The Ising ferromagnet in a field on the checkerboard lattice, from its Lee–Yang zeros

The infinite checkerboard lattice has sites A and B in each cell (r₁,r₂). The bonds are A–A(1,0), A–B, A–B(1,0), A–B(0,−1), A–B(1,−1), B–B(0,1) and their translates, where a bare letter means cell 0. Relative to all spins up, each bond of unlike spins has weight u = e^(−2βJ) = 3/4, and each down spin z = e^(−2βh) = 1/3. Bound p = lim (ln Z)/N per site.

Bounds, including that on the zeros' angle, are rounded outwards (lower ones down, upper ones up). Gaps come from the printed numbers.

By Lee and Yang all zeros lie at z = e^(iθ), so p is the mean of g(x) = ½ ln(4/9 + (1/3)x) over x = 2 − 2cos θ in [0, 4], and g's derivatives alternate in sign. The cluster expansion p = Σ bₖzᵏ gives cₖ = ⟨cos kθ⟩ = −k bₖ, and then ⟨x⟩ = 2 − 2c₁, ⟨x²⟩ = 6 − 8c₁ + 2c₂, and so on.

A cell has two sites of coordination 6, six bonds, four triangles and four four-rings. Expanding the density of down spins on Weitz's tree of self-avoiding walks gives:
b₁ = u⁶, so c₁ = −729/4096
b₂ = 3u¹⁰ − (7/2)u¹², so c₂ ≈ −0.1161
b₃ = 2u¹² + 9u¹⁴ − 30u¹⁶ + (58/3)u¹⁸, so c₃ ≈ −0.09610
b₄ = (1/2)u¹² + (37/2)u¹⁶ − u¹⁸ − 177u²⁰ + 289u²² − (521/4)u²⁴, so c₄ ≈ −0.07657
b₅ = 6u¹⁶ + 5u¹⁸ + 96u²⁰ − 319u²² − 572u²⁴ + 2625u²⁶ − 2822u²⁸ + (4906/5)u³⁰, so c₅ ≈ −0.05327
b₆ = 8u¹⁸ + 51u²⁰ − 18u²² + 271u²⁴ − 3087u²⁶ + (4677/2)u²⁸ + 15382u³⁰ − 35025u³² + 28020u³⁴ − (23822/3)u³⁶, so c₆ ≈ −0.03731
The next cₖ are about −0.0211, −0.00594.

For k = 0, 1, …, the moments mₖ = ⟨xᵏ⟩ begin 1, 4825/2048, then about 7.19153, 24.1378, 84.8138, 306.100. The means of (4 − x)xᵏ begin 3367/2048, then about 2.23229, 4.62835, 11.7374, 33.1555. These means, and the rules and series below, use the unrounded cₖ.

A Gauss, Radau or Lobatto rule replaces the spectrum by a few weighted nodes with the same moments up to order K, fixing none, one or both ends of x's range as nodes. The others are the roots of a polynomial that is orthogonal under the weight which vanishes at those ends. The rule integrates a Hermite interpolant of g, whose remainder has one sign, so rules with a node at 0 give lower bounds and the others upper bounds.
K = 1: Lobatto gives 0.4110 g(0) + 0.5890 g(4) ≈ −0.167 + 0.169, so p ≥ 0.002.
   Gauss gives g(2.356), so p ≤ 0.104.
K = 2: Radau gives 0.22819 g(0) + 0.77181 g(3.0525) ≈ −0.093 + 0.147, so p ≥ 0.054.
   Radau gives 0.6222 g(1.358) + 0.3778 g(4) ≈ −0.034 + 0.109, so p ≤ 0.075.
K = 3: Lobatto gives 0.1418 g(0) + 0.55883 g(2.073) + 0.29933 g(4) ≈ −0.0575 + 0.0355 + 0.0861, so p ≥ 0.0641.
   Gauss, from the roots of x² − 4.3844x + 3.1380, gives 0.4366 g(0.9008) + 0.5634 g(3.484) ≈ −0.0643 + 0.1334, so p ≤ 0.0691.
K = 4: Radau, from the roots of x² − 5.094x + 5.303, gives 0.09317 g(0) + 0.4321 g(1.459) + 0.4747 g(3.635) ≈ −0.0378 − 0.0155 + 0.1197, so p ≥ 0.0664.
   Radau, from the roots of x² − 3.413804x + 1.820062, gives 0.328398 g(0.661219) + 0.43898 g(2.7526) + 0.23262 g(4) ≈ −0.06702 + 0.06781 + 0.06692, so p ≤ 0.0678.

Gaps are relative to the last row's midpoint, p ≈ 0.0673.
K | p ≥ | p ≤ | gap/p
5 | 0.06704 | 0.06738 | 0.51%
6 | 0.067197 | 0.067287 | 0.13%
7 | 0.067239 | 0.067264 | 0.037%
8 | 0.0672507 | 0.0672577 | 0.010%
These rules and 8 exact moments took 1 s. The cluster expansion begins with about 0.059326 + 0.0064526 + 0.0011864 + 0.00023633 ≈ 0.06720. Over a range of z, K = 8 gives:
z | p ≥ | p ≤
1/10 | 0.018412 | 0.018413
1/4 | 0.048711 | 0.048712
1/3 | 0.067250 | 0.067258
1/2 | 0.10900 | 0.10923
3/4 | 0.1850 | 0.1904
9/10 | 0.231 | 0.254

The magnetization is M = ⟨(8/9)/(4/9 + (1/3)x)⟩. That function's derivatives have the opposite signs, so the K = 8 rules swap sides and give 0.84592 ≤ M ≤ 0.84605. The lowest node of the upper rule for p, x = 0.324, proves that zeros come within 0.578 radians of z = 1.